Which orbitals give the best lower bound from a few operators: 6 electrons in 6 orbitals of the molecule NC=C=C=[SiH2]

The molecule C₃H₅NSi (SMILES NC=C=C=[SiH2], with its heavy atoms numbered from the left). Bond lengths in Å: C2–C3 1.32; C4–Si 1.75; Si–H9 1.45. We keep 6 electrons in 6 localized RHF/6-31G* orbitals, and freeze the other 38. Filled in the mean field: 1 = σ(Si–H9), 2 = π(C2–C3), 3 = π(C4–Si). Empty: 4 = π*(C4–Si), 5 = π*(C2–C3), 6 = σ*(Si–H9).

Let a_p and b_p remove an up and a down electron from orbital p, and E_pq = a_p†a_q + b_p†b_q. Then H = Σ h_pq E_pq + ½ Σ (pq|rs) (E_pq E_rs − δ_qr E_ps) is defined by these rounded integrals, with h_pq = h_qp and (pq|rs) = (qp|rs) = (rs|pq). Any others are set to zero. That can drop small repulsion integrals. With that and the rounding, this H is only a model of the active space. Energies are in millihartree.
h11 = −1908, h22 = −1547, h33 = −1580, h44 = −1360, h55 = −1134, h66 = −1245, h16 = −5, h23 = −111, h24 = −37, h25 = 125, h34 = −67, h35 = −24, h36 = 1, h45 = 43, h46 = −2
(11|11) = 587, (11|22) = 130, (11|33) = 246, (11|44) = 263, (11|55) = 129, (11|66) = 509, (22|22) = 445, (22|33) = 228, (22|44) = 236, (22|55) = 443, (22|66) = 141, (33|33) = 352, (33|44) = 353, (33|55) = 225, (33|66) = 264, (44|44) = 375, (44|55) = 232, (44|66) = 277, (55|55) = 470, (55|66) = 140, (66|66) = 486
(13|13) = 9, (14|14) = 15, (16|16) = 119, (23|23) = 19, (24|24) = 28, (25|25) = 119, (34|34) = 100, (35|35) = 26, (36|36) = 10, (45|45) = 22, (46|46) = 15
(11|16) = −77, (11|23) = −6, (11|24) = 31, (11|25) = −19, (11|34) = −54, (11|35) = 33, (11|45) = −10, (22|16) = 11, (22|23) = 13, (22|24) = −60, (22|25) = −13, (22|34) = 59, (22|35) = −54, (22|45) = 29, (33|16) = 34, (33|23) = 28, (33|24) = 34, (33|25) = −36, (33|34) = 53, (33|35) = 35, (33|45) = 28, (44|16) = 35, (44|23) = 31, (44|24) = 36, (44|25) = −41, (44|34) = 59, (44|35) = 35, (44|45) = 32, (55|16) = 12, (55|23) = 7, (55|24) = −60, (55|25) = 11, (55|34) = 57, (55|35) = −60, (55|45) = 23, (66|16) = −71, (66|23) = −2, (66|24) = 32, (66|25) = −21, (66|34) = −43, (66|35) = 35, (66|45) = −5
(12|13) = −2, (12|14) = 3, (12|36) = −2, (12|46) = 3, (13|14) = −11, (13|15) = 2, (13|26) = −2, (13|36) = 8, (13|46) = −10, (13|56) = 2, (14|15) = −3, (14|26) = 3, (14|36) = −10, (14|46) = 13, (14|56) = −3, (15|36) = 2, (15|46) = −3, (16|24) = 5, (16|25) = −3, (16|34) = −7, (16|35) = 6, (23|24) = 6, (23|25) = −34, (23|34) = 30, (23|35) = 4, (23|45) = 17, (24|25) = −3, (24|34) = 4, (24|35) = 24, (25|34) = −7, (25|35) = −10, (25|45) = −36, (26|36) = −2, (26|46) = 3, (34|45) = 32, (35|45) = 2, (36|46) = −10, (36|56) = 3, (46|56) = −3

E₀ is the lowest energy of this finite-basis H for 6 electrons with total spin 0. ⟨H⟩ is linear in the moments γ_pq = ⟨E_pq⟩ and Γ(pq|rs) = ⟨E_pq E_rs⟩ − δ_qr γ_ps, the spin-free one- and two-electron reduced density matrices (RDMs). As H is real, we can take the state to be real, with γ_pq = γ_qp and Γ(pq|rs) = Γ(rs|pq) = Γ(qp|sr). Minimizing ⟨H⟩ over all values of the moments that meet a chosen set of necessary conditions is a semidefinite program, and gives a lower bound (the variational 2-RDM method, or bootstrap).

Our operators are the excitations E_pq, the triplet excitations M_pq = √6 b_p†a_q, the singlet pairs S_pq = b_q a_p + b_p a_q, the triplet pairs T_pq = √6 a_q a_p, the hole pairs S† and T†, and c_p = √2 a_p and c†. The square roots only clear fractions. Averaging a state over all directions of its spin leaves γ and Γ unchanged, so we always do so, for trial states too. Then γ and Γ determine the averages of our operators' products. Normal ordering gives
⟨M_pq†M_rs⟩ = 3δ_pr γ_qs − Γ(qp|rs) − 2Γ(qs|rp)
⟨S_pq†S_rs⟩ = Γ(pr|qs) + Γ(ps|qr)
For holes, add 2δ_pq w_rs + 2δ_rs w_pq − δ_ps w_rq − δ_rq w_ps to each Γ(pq|rs), where w = δ − γ.

The N-representability conditions that we impose are:
- Sum rules, two for the number of electrons and one for the total spin: Σ γ_pp = 6, Σ_r Γ(pq|rr) = 5γ_pq and Σ_r Γ(pr|rq) = −γ_pq.
- Box bounds: 0 ≤ γ_pp ≤ 2, 0 ≤ Γ(pp|qq) ≤ 4, and any other γ is within ±1 and Γ within ±2.
- ⟨A†A⟩ ≥ 0 for each single operator A above.
- The square O†O has ⟨O†O⟩ ≥ 0 for every real combination O of the operators in a chosen basis, so that their moment matrix ⟨A†B⟩ is positive semidefinite. It has a block for each type of operator, and the constant 1 counts as type E. Complete blocks give the P (S, T), Q (S†, T†) and G (E, M) conditions.

This H is small enough to diagonalize, so we do that first. To make a trial state, we take the main kets of the exact lowest state, and optimize and round their amplitudes. This trial state, which we don't normalize, gives an upper bound. In its kets, pq creates the singlet pair a_p†b_q† + a_q†b_p†, and pp creates a_p†b_p†.
ψ = 200|11 22 33⟩ − 42|11 22 44⟩ − 31|11 33 55⟩ − 18|22 33 66⟩ − 15|11 24 35⟩ + 10|11 22 45⟩ − 8|11 23 55⟩ + 7|11 44 55⟩ − 6|11 25 34⟩ + 6|11 33 45⟩ − 5|11 22 55⟩ − 5|11 23 44⟩ − 5|11 33 44⟩ + 4|22 44 66⟩ − 3|13 22 46⟩ + 3|33 55 66⟩ − 2|16 22 34⟩ + |24 35 66⟩
Its energy is U ≈ −6384.256, and its correlation energy, counted from its first ket, is 58. The orbitals hold 1.98, 1.93, 1.89, 0.11, 0.07 and 0.02 electrons. By the gap we mean U minus the lower bound, and by a gain or loss a rise or fall of the lower bound. We also solve with complete blocks beforehand, and use that bound and E₀ to judge our progress and decide when to stop.

We start with these operators in the basis:
Complete blocks: E, S
The bound is then −6399.45.

A complete block is the same condition in any orbitals, but a few operators are not, and nor are the box bounds. We add up to 10 operators in these orbitals, and then start again in atom-centred orbitals that span the same space. To set that budget, we made a first run in each set of orbitals, not shown here. Each could go past 10 operators while its gap was still large, but had to stop once it had 22 or more. They added 10 and 11 respectively. We took the smallest number, but at least 10. At each step we look for single operators or small groups that would rule out the current minimizer, and shortlist them, mainly by cheap estimates that use ψ. We try each candidate by solving again, and keep the one that raises the bound most per operator. Those that we show or work through are picked afterwards: the winner, and a sample that favours large gains and violations. Choices are made before rounding, and ties or very near ties are broken arbitrarily. Gains, losses and computed bounds follow from the rounded gaps, so a very small gain or loss shows as zero. Moments, matrix entries, weights and other diagnostics are each rounded from unrounded values, so they can disagree in the last digits, or show as zero when small. Numbers are computed in floating point unless they are called proved. Proved bounds are rounded outwards, and the windows between them come from the printed numbers, as do percentages. By the minimizer we mean the optimal moments, taken near their analytic centre if they aren't unique.

The dual solution is a certificate: it writes ⟨H⟩ as the bound plus nonnegative terms, such as weighted squares. A term's slack is its value in ψ, so the slacks add up to the gap and show where the bound, or ψ, falls short. In a tight certificate, an operator's square can therefore have a large weight only if the operator nearly annihilates ψ. A certificate's split into squares isn't unique, so squares that we quote in different places can come from different splits. If a square averages to −v at the minimizer, forcing it up to zero should raise the bound by about kv²/2, where k is its stiffness. A new operator often gains more than that, since it allows other squares too. One extra solve gives the stiffness of every square: 1/k = gᵀ(∇²Φ)⁻¹g, where g is the gradient of that average with respect to the independent moments, and Φ = −μ Σ log det is the interior-point solver's barrier, summed over the blocks and scalar inequalities, at the central path's point with μ = gap/200.

Step 1. The gap is 15.19. We try 12 candidates, and show 6.
Slack in each block or other part of the certificate, leaving out any that rounds to zero: single operators 2.5, E 8.3, S 4.4.
Terms with most slack, taking at most one from each block: the square of E22 + 0.99 E55 − 0.47 E45 − 1.89 + … with weight 160 has 2.0; the square of S66 + 0.29 S44 + 0.14 S11 − 0.09 S45 + … with weight 121 has 1.3; the square of M55 with weight 16 has 1.0.
The off-diagonal moments that lower the minimizer's energy most, relative to ψ, are Γ(25|25) = −0.37 (−0.30 in ψ; coefficient 119 in ⟨H⟩, counting every term with this moment), Γ(16|16) = −0.24 (−0.18 in ψ; coefficient 119 in ⟨H⟩) and Γ(34|34) = −0.44 (−0.39 in ψ; coefficient 100 in ⟨H⟩).
add | lowest eigenvector of the enlarged matrix | eigenvalue −v | eigenvector's square in ψ | k | kv²/2 | gain
M16, M43, M61 | M16 − 0.1 M61 + 0.06 M43 | −0.048 | 0.018 | 1100 | 1.3 | 1.71
M16, M61 | M16 − 0.1 M61 | −0.028 | 0.0082 | 1300 | 0.51 | 0.58
M25, M43, M52 | M25 − 0.2 M52 − 0.09 M43 | −0.077 | 0.027 | 590 | 1.7 | 2.05
M54, M55 | 0.9 M55 + 0.3 M54 | −0.031 | 0.040 | 790 | 0.38 | 0.78
S11†, S66† | S11† + 0.1 S66† | −0.037 | 0.0044 | 890 | 0.61 | 0.46
T24, T25, T35 | 0.9 T25 − 0.4 T35 + 0.3 T24 | −0.032 | 0.024 | 1400 | 0.72 | 0.97
We keep M25, M43 and M52. To see why M25 and M52 go together, note that M25|11 33 55⟩ = −M52|11 22 33⟩. These kets have amplitudes −31 and 200 in ψ, so they cancel in M25 − 0.15 M52. Its square averages to 0.046 in ψ, against 0.18 for M25 alone. The new certificate has M52 in the square of M25 − 0.18 M52 − 0.07 M43, with weight 46, and its cross terms with M52 supply 50 of the coefficient 119 of Γ(25|25) in ⟨H⟩.

Step 2. The gap is 13.14. We try 27 candidates, and show 7.
add | eigenvector | −v | in ψ | k | kv²/2 | gain
M16 | 0.9 M25 − 0.4 M16 − 0.2 M52 − 0.08 M43 | −0.0078 | 0.029 | 330 | 0.01 | 0.02
M16, M34, M61 | 0.7 M16 − 0.6 M34 − 0.3 M25 + 0.2 M43 + … | −0.14 | 0.041 | 82 | 0.80 | 2.40
M24 | 0.9 M25 + 0.4 M24 − 0.2 M52 − 0.06 M43 | −0.022 | 0.012 | 2400 | 0.58 | 0.82
M34 | 0.8 M34 + 0.6 M25 − 0.2 M43 − 0.2 M52 | −0.040 | 0.037 | 130 | 0.10 | 0.13
M44 | 0.9 M25 − 0.4 M44 − 0.2 M52 − 0.06 M43 | −0.0044 | 0.027 | 1800 | 0.02 | 0.09
M66 | 0.7 M66 + 0.7 M25 − 0.1 M52 − 0.05 M43 | −0.0049 | 0.012 | 2700 | 0.03 | 0.06
S11†, S66† | S11† + 0.1 S66† | −0.044 | 0.0042 | 960 | 0.93 | 0.72
We keep M24, which moves an electron from π*(C4–Si) to π(C2–C3) and flips its spin. Since M24 puts an electron into the nearly full π(C2–C3), it nearly annihilates ψ, and its square averages to only 0.023 there. The new certificate has M24 in the square of M25 + 0.26 M24 − 0.17 M52 − 0.06 M43, with weight 66, and its cross terms with M24 supply 5.8 of the coefficient 8 of Γ(24|34) in ⟨H⟩.

Step 3. The gap is 12.32. We try 29 candidates, and show 10.
(a) The minimizer has Γ(11|11) = 1.961 (1.983 in ψ), Γ(16|16) = −0.23 (−0.18 in ψ; coefficient 119 in ⟨H⟩), γ11 = 1.977, γ66 = 0.03 and Γ(66|66) = 0.03. For O = S11† + 0.1 S66†,
⟨O†O⟩ = [4 − 4γ11 + 2Γ(11|11)] + 0.01[4 − 4γ66 + 2Γ(66|66)] + 0.4Γ(16|16) = 0.014 + 0.039 − 0.092 = −0.039, against 0.0010 in ψ.
Adding S11† and S66† would give the enlarged matrix the lowest eigenvalue −0.041, whose eigenvector's square has stiffness 960, which suggests a gain of 0.81. They gain 0.62.
(b) The minimizer has Γ(16|16) = −0.232 (−0.18 in ψ; coefficient 119 in ⟨H⟩), Γ(11|66) = 0.016 (0.001 in ψ), γ66 = 0.028 and Γ(16|61) = 0.001. For O = M16 − 0.1 M61,
⟨O†O⟩ = [3γ66 − 2Γ(11|66) − Γ(16|61)] + 0.01[3γ11 − 2Γ(11|66) − Γ(16|61)] + 0.6Γ(16|16) = 0.051 + 0.059 − 0.139 = −0.029, against 0.0027 in ψ.
Adding M16 and M61 would give eigenvalue −0.054 and stiffness 290, so we expect 0.42. They gain 1.91, and separately they gain 0.01 and 0.00.
(c) The minimizer has Γ(14|36) = 0.15 (0.05 in ψ; coefficient −20 in ⟨H⟩) and Γ(16|16) = −0.23 (−0.18 in ψ; coefficient 119 in ⟨H⟩). For A = M16, B = M34, C = M43 and D = M61,
⟨A†A⟩ = 3γ66 − 2Γ(11|66) − Γ(16|61) = 0.05
⟨A†B⟩ = −2Γ(13|46) − Γ(16|43) = −0.038, ⟨B†B⟩ = 3γ44 − 2Γ(33|44) − Γ(34|43) = 0.30
⟨A†C⟩ = −2Γ(14|36) − Γ(16|34) = −0.33, ⟨B†C⟩ = −3Γ(34|34) = 1.28, ⟨C†C⟩ = 3γ33 − 2Γ(33|44) − Γ(34|43) = 5.62
⟨A†D⟩ = −3Γ(16|16) = 0.70, ⟨B†D⟩ = −2Γ(14|36) − Γ(16|34) = −0.33, ⟨C†D⟩ = −2Γ(13|46) − Γ(16|43) = −0.04, ⟨D†D⟩ = 3γ11 − 2Γ(11|66) − Γ(16|61) = 5.90
So O = A − 0.7B + 0.2C − 0.2D has ⟨O†O⟩ = −0.15, against 0.10 in ψ.
Adding M16, M34 and M61 would give eigenvalue −0.11 and stiffness 110, so we expect 0.67. They gain 2.16, and separately they gain 0.01, 0.07 and 0.00.
Gains from other candidates: M11 → 0.12; M22 → 0.03; M42 → 0.26; M44 → 0.13; M53 → 0.35; M66 → 0.05; S11†, S44† and S66† → 0.83.
We keep M16 and M61. Note that M16|22 33 66⟩ = −M61|11 22 33⟩. These kets have amplitudes −18 and 200 in ψ, so they cancel in M16 − 0.09 M61. Its square averages to 0.0020 in ψ, against 0.049 for M16 alone. The new certificate has M61 in the square of M16 − 0.11 M61 + 0.03 M43 + …, with weight 115, and its cross terms with M61 supply 74 of the coefficient 119 of Γ(16|16) in ⟨H⟩.

Step 4. The gap is 10.41. We try 29 candidates, and show 10.
Slack by part: single operators 0.3, E 7.1, M 1.4, S 1.6.
(a) The minimizer has Γ(34|34) = −0.43 (−0.39 in ψ; coefficient 100 in ⟨H⟩) and Γ(24|34) = 0.009 (0.043 in ψ; coefficient 8 in ⟨H⟩). For A = M34, B = M24 and C = M43,
⟨A†A⟩ = 3γ44 − 2Γ(33|44) − Γ(34|43) = 0.288
⟨A†B⟩ = −2Γ(23|44) − Γ(24|43) = −0.059, ⟨B†B⟩ = 3γ44 − 2Γ(22|44) − Γ(24|42) = 0.08
⟨A†C⟩ = −3Γ(34|34) = 1.30, ⟨B†C⟩ = −3Γ(24|34) = −0.03, ⟨C†C⟩ = 3γ33 − 2Γ(33|44) − Γ(34|43) = 5.62
So O = A + 0.5B − 0.2C has ⟨O†O⟩ = −0.040, against 0.030 in ψ.
Adding M34 would give eigenvalue −0.049 and stiffness 190, so we expect 0.23. It gains 0.25.
(b) The minimizer has Γ(25|25) = −0.34 (−0.30 in ψ; coefficient 119 in ⟨H⟩). For A = M25, B = M52, C = M43 and D = M53,
⟨A†A⟩ = 3γ55 − 2Γ(22|55) − Γ(25|52) = 0.2090
⟨A†B⟩ = −3Γ(25|25) = 1.030, ⟨B†B⟩ = 3γ22 − 2Γ(22|55) − Γ(25|52) = 5.73
⟨A†C⟩ = −2Γ(24|35) − Γ(25|34) = 0.360, ⟨B†C⟩ = −2Γ(23|45) − Γ(25|43) = 0.14, ⟨C†C⟩ = 3γ33 − 2Γ(33|44) − Γ(34|43) = 5.62
⟨A†D⟩ = −3Γ(25|35) = −0.250, ⟨B†D⟩ = 3γ23 − 2Γ(23|55) − Γ(25|53) = 0.07, ⟨C†D⟩ = −2Γ(33|45) − Γ(34|53) = 0.07, ⟨D†D⟩ = 3γ33 − 2Γ(33|55) − Γ(35|53) = 5.49
So O = A − 0.18B − 0.06C + 0.05D has ⟨O†O⟩ = −0.0090, against 0.014 in ψ.
Adding M53 would give eigenvalue −0.018 and stiffness 1800, so we expect 0.29. It gains 0.63.
Gains from other candidates: M22 → 0.25; M22 and M23 → 0.36; M22, M23 and M33 → 0.45; M22, M23 and M44 → 0.59; M32 → 0.05; M33 → 0.08; T24, T25 and T35 → 0.23; T16†, T24† and T34† → 0.21.
We keep M53, which moves an electron from π(C4–Si) to π*(C2–C3) and flips its spin. The new certificate has M53 in the square of M25 − 0.57 M16 + 0.19 M24 + 0.03 M53 + …, with weight 57, and its cross terms with M53 supply −11 of the coefficient −20 of Γ(25|35) in ⟨H⟩.

Step 5. The gap is 9.78. We try 28 candidates, and show 8.
Terms with most slack: the square of E55 + 0.91 E22 − 0.65 E45 − 1.51 + … with weight 101 has 1.4; the square of M25 + 0.19 M24 − 0.17 M52 − 0.06 M43 + … with weight 69 has 0.7; the square of S44 + 0.4 S55 + 0.3 S66 + 0.29 S16 + … with weight 33 has 0.6.
(a) The minimizer has Γ(25|25) = −0.34 (−0.30 in ψ; coefficient 119 in ⟨H⟩). For A = M25, B = M52, C = M43 and D = M42,
⟨A†A⟩ = 3γ55 − 2Γ(22|55) − Γ(25|52) = 0.2086
⟨A†B⟩ = −3Γ(25|25) = 1.0182, ⟨B†B⟩ = 3γ22 − 2Γ(22|55) − Γ(25|52) = 5.73
⟨A†C⟩ = −2Γ(24|35) − Γ(25|34) = 0.365, ⟨B†C⟩ = −2Γ(23|45) − Γ(25|43) = 0.15, ⟨C†C⟩ = 3γ33 − 2Γ(33|44) − Γ(34|43) = 5.61
⟨A†D⟩ = −3Γ(24|25) = −0.234, ⟨B†D⟩ = −2Γ(22|45) − Γ(24|52) = 0.08, ⟨C†D⟩ = 3γ23 − 2Γ(23|44) − Γ(24|43) = 0.08, ⟨D†D⟩ = 3γ22 − 2Γ(22|44) − Γ(24|42) = 5.50
So O = A − 0.18B − 0.06C + 0.05D has ⟨O†O⟩ = −0.0042, against 0.019 in ψ.
Adding M42 would give eigenvalue −0.013 and stiffness 2300, so we expect 0.19. It gains 0.49.
(b) For A = M11, B = M24 and C = M25,
⟨A†A⟩ = 3γ11 − 3Γ(11|11) = 0
⟨A†B⟩ = −Γ(11|24) − 2Γ(12|41) = −0.0061, ⟨B†B⟩ = 3γ44 − 2Γ(22|44) − Γ(24|42) = 0.07
⟨A†C⟩ = −Γ(11|25) − 2Γ(12|51) = −0.006, ⟨B†C⟩ = 3γ45 − 2Γ(22|45) − Γ(24|52) = −0.06, ⟨C†C⟩ = 3γ55 − 2Γ(22|55) − Γ(25|52) = 0.21
So O = A + 0.1B + 0.06C has ⟨O†O⟩ = −0.0012, against 0.0022 in ψ.
Adding M11 would give eigenvalue −0.0068 and stiffness 970, so we expect 0.02. It gains 0.05.
Gains from other candidates: M22 → 0.22; M34 → 0.24; M44 → 0.27; S33† and S44† → 0.06; S33†, S44† and S55† → 0.13; T24†, T25† and T34† → 0.13.
We keep M42, which moves an electron from π(C2–C3) to π*(C4–Si) and flips its spin. The new certificate has M42 in the square of M25 − 0.8 M16 + 0.21 M24 + 0.03 M42 + …, with weight 51, and its cross terms with M42 supply 4.6 of the coefficient 6 of Γ(14|26) in ⟨H⟩.

In tables, O combines the new operators, and perhaps some already in the basis, so that its square has a negative average at the minimizer.

Steps 6 and 7, showing only what we keep:
step | gap | add | O | ⟨O†O⟩ | in ψ | gain
6 | 9.29 | M44 | M16 − 0.9 M44 − 0.1 M61 | −0.038 | 0.057 | 0.30
7 | 8.99 | M34 | M34 + 0.5 M24 − 0.2 M43 | −0.040 | 0.030 | 0.27

With 10 operators added, the bound is −6392.98 and the gap is 8.72.

The sum-of-squares certificate for the conditions that we chose, rounded to rational numbers and verified in exact arithmetic, proves E₀ ≥ −6392.98. These are some of its main squares:
weight | operator | slack
398 | E22 + 0.99 E55 + 0.55 E33 − 3.07 + … | 0.7
118 | E34 + 0.42 E44 + 0.42 E33 − 0.79 + … | 0.6
67 | M25 − 0.17 M52 + 0.14 M24 − 0.12 M44 + … | 0.5
The sum E22 + E55 counts the electrons in π(C2–C3) and π*(C2–C3) together, and that number fluctuates much less than its parts: its variance is 0.015 in ψ, against 0.12 for E22 alone.

With the trial state, we have proved −6392.98 ≤ E₀ ≤ −6384.25, a window of 8.73, or 15% of ψ's correlation energy. Our earlier diagonalization gave E₀ ≈ −6385.28, so the lower bound is off by 7.70 and the upper by 1.03.

Now take atom-centred orbitals. In terms of the first set of orbitals χ, they are:
1 = sp(Si→H9) ≈ 0.68χ1 + 0.74χ6
2 = s(H9) ≈ 0.74χ1 − 0.68χ6
3 = p(C2) ≈ 0.65χ2 − 0.20χ3 − 0.15χ4 + 0.71χ5
4 = px(C3) ≈ 0.71χ2 + 0.15χ3 − 0.20χ4 − 0.66χ5
5 = p(C4) ≈ 0.19χ2 + 0.69χ3 + 0.68χ4 + 0.16χ5
6 = p(Si) ≈ −0.16χ2 + 0.68χ3 − 0.69χ4 + 0.19χ5
The integrals are rounded afresh, so E₀ may change a little:
h11 = −1552, h22 = −1601, h33 = −1188, h44 = −1473, h55 = −1557, h66 = −1404, h12 = −331, h15 = −1, h16 = 2, h25 = 1, h26 = −1, h34 = −171, h35 = 25, h36 = 8, h45 = −155, h46 = 11, h56 = −87
(11|11) = 489, (11|22) = 404, (11|33) = 116, (11|44) = 160, (11|55) = 250, (11|66) = 363, (22|22) = 793, (22|33) = 101, (22|44) = 133, (22|55) = 191, (22|66) = 277, (33|33) = 612, (33|44) = 342, (33|55) = 193, (33|66) = 121, (44|44) = 631, (44|55) = 340, (44|66) = 165, (55|55) = 627, (55|66) = 260, (66|66) = 365
(12|12) = 14, (15|15) = 2, (16|16) = 45, (26|26) = 3, (34|34) = 7, (45|45) = 5, (56|56) = 5
(11|12) = 25, (11|45) = −3, (11|46) = 4, (11|56) = −6, (22|12) = 12, (22|45) = −2, (22|46) = 3, (22|56) = −6, (33|12) = −3, (33|34) = −6, (33|35) = 6, (33|36) = 5, (33|45) = −7, (33|46) = −3, (44|12) = −6, (44|34) = −5, (44|36) = −2, (44|45) = −8, (44|46) = 5, (44|56) = −5, (55|12) = −12, (55|34) = −5, (55|35) = 7, (55|36) = −4, (55|45) = −7, (55|46) = 4, (55|56) = −11, (66|12) = 2, (66|45) = −3, (66|46) = 4
(15|16) = −5, (16|26) = 2

As before, we first diagonalize H, solve with complete blocks, and make a trial state:
ψ = 50|12 34 56⟩ + 46|12 44 56⟩ + 46|22 34 56⟩ + 43|22 44 56⟩ + 40|12 34 55⟩ + 38|11 34 56⟩ + 38|12 33 56⟩ + 37|22 34 55⟩ + 35|22 33 56⟩ + 34|11 44 56⟩ + 34|12 34 66⟩ + 33|12 44 66⟩ + 32|22 34 66⟩ + 31|11 34 55⟩ + 31|12 33 55⟩ + 31|22 44 66⟩ − 30|12 36 44⟩ − 30|12 36 55⟩ + 29|11 33 56⟩ + 29|22 33 55⟩ − 28|22 36 55⟩ − 27|22 36 44⟩ + 26|12 44 55⟩ + 25|11 34 66⟩ + 24|11 33 55⟩ + 24|11 44 66⟩ − 24|12 36 45⟩ + 24|22 44 55⟩ − 23|11 36 44⟩ − 22|11 36 55⟩ − 22|22 36 45⟩ + 19|11 44 55⟩ − 18|11 36 45⟩ − 18|12 46 55⟩ + 17|12 33 66⟩ − 17|12 35 44⟩ − 17|22 46 55⟩ + 16|12 33 46⟩ + 16|12 35 66⟩ + 16|22 35 66⟩ + 15|12 45 66⟩ + 15|22 33 46⟩ + 15|22 33 66⟩ − 15|22 35 44⟩ + 14|12 33 45⟩ + 14|22 45 66⟩ + 13|11 33 46⟩ − 13|11 35 44⟩ − 13|11 46 55⟩ + 12|11 33 66⟩ + 12|11 35 66⟩ + 12|22 33 45⟩ + 11|11 33 45⟩ + 11|11 45 66⟩
Its energy is U ≈ −6382.517, and its correlation energy, counted from the determinant of its most occupied natural orbitals, is 58. The orbitals hold 0.92, 1.08, 0.95, 1.05, 1.03 and 0.97 electrons.

With the same starting basis, the bound is −6401.77.

Step 1. The gap is 19.25. We try 12 candidates, and show 6.
(a) The minimizer has Γ(11|11) = 0.29 (0.33 in ψ) and Γ(11|12) = 0.418 (0.441 in ψ; coefficient 50 in ⟨H⟩). For A = S11†, B = S12† and C = S66†,
⟨A†A⟩ = 4 − 4γ11 + 2Γ(11|11) = 0.924
⟨A†B⟩ = −2γ12 + 2Γ(11|12) = −1.096, ⟨B†B⟩ = 2 − γ11 − γ22 + Γ(11|22) + Γ(12|21) = 1.267
⟨A†C⟩ = 2Γ(16|16) = −0.08, ⟨B†C⟩ = 2Γ(16|26) = −0.08, ⟨C†C⟩ = 4 − 4γ66 + 2Γ(66|66) = 0.61
So O = A + 0.9B + 0.2C has ⟨O†O⟩ = −0.059, against 0.025 in ψ.
Adding S11†, S12† and S66† would give eigenvalue −0.034 and stiffness 1000, so we expect 0.58. They gain 0.89.
(b) The minimizer has Γ(11|12) = 0.418 (0.441 in ψ; coefficient 50 in ⟨H⟩), Γ(11|22) = 0.634 (0.58 in ψ), Γ(12|21) = 0.634 (0.58 in ψ; coefficient 14 in ⟨H⟩), γ11 = 0.914, γ12 = 0.966, γ22 = 1.086 and Γ(11|11) = 0.290. For O = M12 − 0.9 M11,
⟨O†O⟩ = [3γ22 − 2Γ(11|22) − Γ(12|21)] + 0.81[3γ11 − 3Γ(11|11)] − 1.8[3γ12 − 3Γ(11|12)] = 1.356 + 1.516 − 2.959 = −0.087, against 0.0014 in ψ.
Adding M11 and M12 would give eigenvalue −0.049 and stiffness 1400, so we expect 1.7. They gain 2.13.
(c) The minimizer has Γ(12|22) = 0.532 (0.540 in ψ; coefficient 24 in ⟨H⟩) and Γ(22|22) = 0.455. For O = M21 − 0.7 M22,
⟨O†O⟩ = [3γ11 − 2Γ(11|22) − Γ(12|21)] + 0.49[3γ22 − 3Γ(22|22)] − 1.4[3γ12 − 3Γ(12|22)] = 0.840 + 0.928 − 1.823 = −0.055, against 0.0056 in ψ.
Adding M21 and M22 would give eigenvalue −0.038 and stiffness 2000, so we expect 1.4. They gain 2.01.
Gains from other candidates: M11 and M22 → 0.87; M33, M34 and M35 → 0.93; S11†, S12† and S22† → 2.30.
We keep M11 and M12. The operator M11 − 0.9 M12 takes an electron from the antibonding combination of sp(Si→H9) and s(H9), φ1 − 0.9φ2 (where φ_p is orbital p), which holds only 0.016 electrons. So its square averages to only 0.050 in ψ, against 1.8 for M11 alone. The new certificate has M11 in the square of M12 − 0.88 M11, with weight 57, and its cross terms with M11 supply −299 of the coefficient −662 of γ12 in ⟨H⟩.

Step 2. The gap is 17.12. We try 31 candidates, and show 9.
Slack by part: E 12.4, M 0.2, S 4.5.
Terms with most slack: the square of E33 + 0.89 E44 + 0.35 E54 − 1.92 + … with weight 235 has 2.6; the square of S44 − 0.92 S34 + 0.73 S12 + 0.72 S33 + … with weight 13 has 1.0.
(a) The minimizer has Γ(11|22) = 0.615 (0.584 in ψ) and Γ(16|52) = −0.31 (−0.38 in ψ; coefficient 0 in ⟨H⟩). For A = M21, B = M11 and C = M56,
⟨A†A⟩ = 3γ11 − 2Γ(11|22) − Γ(12|21) = 0.896
⟨A†B⟩ = −3Γ(11|12) = −1.295, ⟨B†B⟩ = 3γ11 − 3Γ(11|11) = 1.83
⟨A†C⟩ = −Γ(12|56) − 2Γ(16|52) = −0.20, ⟨B†C⟩ = −Γ(11|56) − 2Γ(15|61) = −0.01, ⟨C†C⟩ = 3γ66 − 2Γ(55|66) − Γ(56|65) = 0.80
So O = A + 0.7B + 0.2C has ⟨O†O⟩ = −0.071, against 0.041 in ψ.
Adding M21 and M56 would give eigenvalue −0.057 and stiffness 630, so we expect 1.0. They gain 2.09, and separately they gain 0.80 and 0.94.
(b) The minimizer has Γ(11|22) = 0.615 (0.584 in ψ) and Γ(12|21) = 0.615 (0.584 in ψ; coefficient 14 in ⟨H⟩). For A = M21 and B = M11,
⟨A†A⟩ = 3γ11 − 2Γ(11|22) − Γ(12|21) = 0.896
⟨A†B⟩ = −3Γ(11|12) = −1.295, ⟨B†B⟩ = 3γ11 − 3Γ(11|11) = 1.830
So O = A + 0.7B has ⟨O†O⟩ = −0.020, against 0.0056 in ψ.
Adding M21 would give eigenvalue −0.018 and stiffness 2300, so we expect 0.37. It gains 0.80.
(c) The minimizer has Γ(11|22) = 0.615 (0.584 in ψ) and Γ(11|12) = 0.432 (0.441 in ψ; coefficient 50 in ⟨H⟩). For A = M12, B = M11 and C = M66,
⟨A†A⟩ = 3γ22 − 2Γ(11|22) − Γ(12|21) = 1.414
⟨A†B⟩ = 3γ12 − 3Γ(11|12) = 1.609, ⟨B†B⟩ = 3γ11 − 3Γ(11|11) = 1.830
⟨A†C⟩ = −Γ(12|66) − 2Γ(16|62) = 0.009, ⟨B†C⟩ = −Γ(11|66) − 2Γ(16|61) = 0.22, ⟨C†C⟩ = 3γ66 − 3Γ(66|66) = 2.19
So O = A − 0.9B + 0.1C has ⟨O†O⟩ = −0.016, against 0.023 in ψ.
Adding M66 would give eigenvalue −0.0087 and stiffness 24000, so we expect 0.91. It gains 0.81.
Gains from other candidates: M21 and M65 → 1.71; M53 → 0.18; M56 → 0.94; M63 → 0.39; M64, M65 and M66 → 1.57; M65 → 0.88.
We keep M21 and M56. The operator M21 + 0.9 M11 puts an electron into the bonding combination of s(H9) and sp(Si→H9), φ2 + 0.9φ1, which already holds 1.98 electrons. So its square averages to only 0.038 in ψ, against 1.0 for M21 alone. The new certificate has M21 in the square of M11 + 0.91 M21 − 0.4 M12 + 0.08 M56, with weight 49.

Step 3. The gap is 15.03. We try 31 candidates, and show 7.
(a) The minimizer has Γ(36|54) = −0.64 (−0.57 in ψ; coefficient 0 in ⟨H⟩) and Γ(34|43) = 0.46 (0.40 in ψ; coefficient 7 in ⟨H⟩). For A = M43, B = M44, C = M45 and D = M56,
⟨A†A⟩ = 3γ33 − 2Γ(33|44) − Γ(34|43) = 0.860
⟨A†B⟩ = 3γ34 − 3Γ(34|44) = 1.142, ⟨B†B⟩ = 3γ44 − 3Γ(44|44) = 1.98
⟨A†C⟩ = 3γ35 − Γ(34|45) − 2Γ(35|44) = −0.12, ⟨B†C⟩ = 3γ45 − 3Γ(44|45) = 0.69, ⟨C†C⟩ = 3γ55 − 2Γ(44|55) − Γ(45|54) = 1.33
⟨A†D⟩ = −Γ(34|56) − 2Γ(36|54) = 0.44, ⟨B†D⟩ = −Γ(44|56) − 2Γ(45|64) = 0.04, ⟨C†D⟩ = −3Γ(45|65) = −0.44, ⟨D†D⟩ = 3γ66 − 2Γ(55|66) − Γ(56|65) = 0.80
So O = A − 0.7B + 0.3C − 0.3D has ⟨O†O⟩ = −0.11, against 0.085 in ψ.
Adding M43, M44 and M45 would give eigenvalue −0.069 and stiffness 550, so we expect 1.3. They gain 1.72, and separately they gain 0.03, 0.00 and 0.20.
(b) The minimizer has Γ(11|22) = 0.607 (0.584 in ψ) and Γ(12|21) = 0.604 (0.584 in ψ; coefficient 14 in ⟨H⟩). For A = M21, B = M11 and C = M36,
⟨A†A⟩ = 3γ11 − 2Γ(11|22) − Γ(12|21) = 0.932
⟨A†B⟩ = −3Γ(11|12) = −1.2982, ⟨B†B⟩ = 3γ11 − 3Γ(11|11) = 1.816
⟨A†C⟩ = −Γ(12|36) − 2Γ(16|32) = 0.107, ⟨B†C⟩ = −Γ(11|36) − 2Γ(13|61) = 0.034, ⟨C†C⟩ = 3γ66 − 2Γ(33|66) − Γ(36|63) = 1.27
So O = A + 0.7B − 0.1C has ⟨O†O⟩ = −0.0091, against 0.018 in ψ.
Adding M36 would give eigenvalue −0.014 and stiffness 1900, so we expect 0.19. It gains 0.46.
Gains from other candidates: M33 → 0.29; M33, M43 and M55 → 1.03; M34 → 0.09; M35 → 0.23; M65 → 0.09.
We keep M43, M44 and M45. Note that M43|12 33 56⟩ = M44|12 34 56⟩. These kets have amplitudes 38 and 50 in ψ, so they cancel in M43 − 0.76 M44. Its square averages to 0.35 in ψ, against 1.0 for M43 alone. The new certificate has M44 in the square of M43 − 0.71 M44 + 0.37 M45 − 0.23 M56 + …, with weight 22, and its cross terms with M44 supply −94 of the coefficient −342 of γ34 in ⟨H⟩.

Step 4. The gap is 13.31. We try 31 candidates, and show 9.
Off the diagonal, the energy is lowered most by γ45 = 0.5 (0.480 in ψ; coefficient −310 in ⟨H⟩), Γ(16|61) = −0.50 (−0.44 in ψ; coefficient 45 in ⟨H⟩), Γ(16|16) = −0.04 (0.00 in ψ; coefficient 45 in ⟨H⟩) and Γ(33|45) = 0.498 (0.466 in ψ; coefficient −14 in ⟨H⟩).
add | eigenvector | −v | in ψ | k | kv²/2 | gain
M22 | 0.6 M22 + 0.6 M43 − 0.4 M44 + 0.3 M11 + … | −0.023 | 0.025 | 2200 | 0.58 | 0.69
M36 | 0.5 M43 − 0.5 M44 + 0.4 M45 + 0.3 M36 + … | −0.027 | 0.031 | 960 | 0.35 | 0.74
M46 | 0.7 M43 − 0.5 M44 + 0.4 M45 − 0.2 M46 + … | −0.016 | 0.032 | 2400 | 0.31 | 0.48
M53 | 0.8 M43 − 0.5 M44 + 0.3 M45 + 0.2 M53 + … | −0.021 | 0.029 | 3100 | 0.68 | 0.83
M54, M63 | 0.6 M43 − 0.6 M44 − 0.4 M63 + 0.3 M45 + … | −0.058 | 0.037 | 570 | 1.0 | 1.59
M55 | 0.7 M43 − 0.4 M44 − 0.3 M56 + 0.1 M55 + … | −0.0057 | 0.045 | 3800 | 0.06 | 0.15
M63 | 0.7 M43 − 0.5 M44 + 0.3 M45 − 0.2 M63 + … | −0.030 | 0.043 | 2000 | 0.90 | 1.04
M64 | 0.8 M43 − 0.5 M44 + 0.3 M45 − 0.05 M64 + … | −0.0048 | 0.047 | 9500 | 0.11 | 0.16
T34, T35, T46 | 0.9 T34 − 0.5 T35 + 0.09 T46 | −0.011 | 0.020 | 1900 | 0.11 | 0.13
We keep M63, which moves an electron from p(C2) to p(Si) and flips its spin.

Steps 5 and 6, showing only what we keep:
step | gap | add | O | ⟨O†O⟩ | in ψ | gain
5 | 12.27 | M36 | M43 − 0.9 M44 + 0.8 M45 + 0.4 M36 − 0.2 M63 | −0.038 | 0.084 | 0.66
6 | 11.61 | M22 | M11 + M22 + 0.8 M43 − 0.6 M44 + 0.4 M45 − 0.2 M63 | −0.056 | 0.059 | 0.66

With 10 operators added, the bound is −6393.47 and the gap is 10.95.

The sum-of-squares certificate for the conditions that we chose, rounded to rational numbers and verified in exact arithmetic, proves E₀ ≥ −6393.47. These are some of its main squares:
weight | operator | slack
334 | E33 + 0.63 E44 − 0.19 E45 − 1.79 + … | 1.6
309 | E22 + 0.34 E11 − 0.29 E21 − 1.28 + … | 0.2
76 | M11 − 0.66 M12 + 0.45 M21 + 0.12 M43 + … | 0.4

With the trial state, we have proved −6393.47 ≤ E₀ ≤ −6382.51, a window of 10.96, or 19% of ψ's correlation energy. Our earlier diagonalization gave E₀ ≈ −6384.71, so the lower bound is off by 8.76 and the upper by 2.20.

Each set of orbitals has its own trial state, and complete blocks would leave them gaps of 4.93 and 6.04. So to compare them, we give how far each gap is above that:
operators added, at most | localized orbitals | atom-centred orbitals
0 | 10.26 | 13.21
2 | 10.26 | 11.08
4 | 7.39 | 8.99
6 | 5.48 | 8.99
8 | 4.36 | 6.23
10 | 3.79 | 4.91